Bosons at fillings 2/3, 3/2 and 6 of the lowest Landau level, with V₀ = 1, V₂ = 0.5, V₄ = 0.3 and V₆ = 0.2

Spinless bosons on the infinite plane are confined to the lowest Landau level, with ν particles per flux quantum. A pair with relative angular momentum m costs Vₘ, with V₀ = 1, V₂ = 0.5, V₄ = 0.3 and V₆ = 0.2, and all others zero. We bound e, the least energy per particle, in this projected model.

Bounds are rounded outwards: lower ones down, and upper ones (the trial states' energies) up. Gaps and percentages come from the printed numbers.

The guiding centres Rⱼ have a structure factor s = ⟨|Σⱼ exp(ik·Rⱼ)|²⟩/N ≥ 0, averaged over angles and without the mean density's peak. Write x = k² and [f] = ∫s f exp(−x/2) dx. A particle has on average aₘ = 2ν − 2(−1)ᵐ + [Lₘ] ≥ 0 partners of relative angular momentum m, with Laguerre's Lₘ(x). The statistics make aₘ = 0 for odd m. With U = L₀ + 0.5L₂ + 0.3L₄ + 0.2L₆ = 2 − (17/5)x + (53/20)x² − (13/15)x³ + (11/80)x⁴ − (1/100)x⁵ + (1/3600)x⁶, e = ½ΣVₘaₘ = 2ν − 2 + [U]/2. Since s ≥ 0, any W ≤ U has [W] ≤ [U]. A certificate is a W whose moment the constraints bound from below. Interval arithmetic proves each inequality for all x > 0.

ν = 2/3.
W = −0.59L₁ − 0.35L₃ + 0.02L₄ − 0.15L₅ + 0.1L₆ = −0.97 + 1.71x − 0.93x²/2 − 0.23x³/6 + 0.77x⁴/24 − 0.45x⁵/120 + 0.1x⁶/720 ≤ U

x | 0.5 | 1 | 1.6 | 4 | 6.3 | 10 | 14.8
U | 0.862 | 0.511 | 0.595 | 1.431 | 3.778 | 19.11 | 138
W | −0.234 | 0.265 | 0.592 | 0.919 | 3.770 | 16.02 | 134

So [W] = 2.42 + 1.94ν + 0.02a₄ + 0.1a₆, and e ≥ −2/3 + 557/300 = 1.19.

ν = 3/2.
W = −0.57L₁ − 0.37L₃ − 0.15L₅ + 0.08L₆ = −1.01 + 1.95x − 1.41x²/2 + 0.27x³/6 + 0.45x⁴/24 − 0.33x⁵/120 + 0.08x⁶/720 ≤ U

x | 0.5 | 1 | 1.5 | 2 | 4 | 6.4 | 10 | 13.9
U | 0.8625 | 0.5111 | 0.5608 | 0.7644 | 1.431 | 3.994 | 19.11 | 86.70
W | −0.2045 | 0.2961 | 0.5559 | 0.6491 | 0.8291 | 3.955 | 16.60 | 85.13

So [W] = 2.34 + 2.02ν + 0.08a₆, and e ≥ 1 + 2.685 = 3.685.

ν = 6.
W = −0.59L₁ − 0.36L₃ − 0.14L₅ + 0.06L₆ = −1.03 + 2.01x − 1.58x²/2 + 0.56x³/6 + 0.2x⁴/24 − 0.22x⁵/120 + 0.06x⁶/720 ≤ U

x | 0.5 | 1 | 2 | 4 | 6.2 | 13.3
U | 0.862 | 0.511 | 0.764 | 1.431 | 3.574 | 64.86
W | −0.210 | 0.290 | 0.657 | 0.941 | 3.560 | 64.58

So [W] = 2.3 + 2.06ν + 0.06a₆, and e ≥ 10 + 7.33 = 17.33.

From above, a condensate with one vortex in each cell of area 2π has e = νΣU(G²) exp(−G²/2), over all reciprocal vectors. The triangular lattice's first shells, of six each, have G² = 4π/√3 times 1, 3 and 4, where U = 6.312, 3791 and 38580. The table sums all shells, unrounded. Laughlin's 1/p state has aₘ = 0 for m < p, so its energy is at most the largest that the constraints then allow.

State | ν = 2/3 | ν = 3/2 | ν = 6
triangular vortex lattice | 2.37 | 5.33 | 21.30
square vortex lattice | 2.18 | 4.89 | 19.54
domains of Laughlin's 1/2 and a vortex lattice | 2.28 (lattice at ν = 3/4) | 5.44 (lattice at ν = 7/4) | –

Optimized lower bounds follow, first from the pair constraints up to a given m, and last with one group of them left out.

Constraints | ν = 2/3 | ν = 3/2 | ν = 6 | Time
m ≤ 6 | 1.20 | 3.71 | 17.36 | 0.03 s
m ≤ 7 | 1.20 | 3.71 | 17.36 | 0.04 s
m ≤ 11 | 1.36 | 3.95 | 18.00 | 0.08 s
m ≤ 15 | 1.36 | 3.96 | 18.02 | 0.06 s
m ≤ 19 | 1.37 | 3.98 | 18.06 | 0.1 s
m ≤ 19 without the statistics' zeros | 0 | 0.99 | 9.99 | –
m ≤ 19 without aₘ ≥ 0 | 1.19 | 3.79 | 17.82 | –

With gaps relative to the best trial energy:
At ν = 2/3, 1.37 ≤ e ≤ 2.18 (37%).
At ν = 3/2, 3.98 ≤ e ≤ 4.89 (19%).
At ν = 6, 18.06 ≤ e ≤ 19.54 (7.6%).

The first amplitudes at the relaxations' optima are uncertified, and 0 means under 0.0005.

m | 0 | 2 | 4 | 6
ν = 2/3: aₘ with pair constraints | 1.55 | 1.81 | 0.99 | 0
in the best trial state | 1.57 | 3.77 | 1.50 | 2.16
ν = 3/2: aₘ with pair constraints | 3.32 | 6.57 | 4.51 | 0
in the best trial state | 3.54 | 8.48 | 3.38 | 4.86
ν = 6: aₘ with pair constraints | 14.42 | 29.03 | 23.95 | 0
in the best trial state | 14.16 | 33.92 | 13.54 | 19.45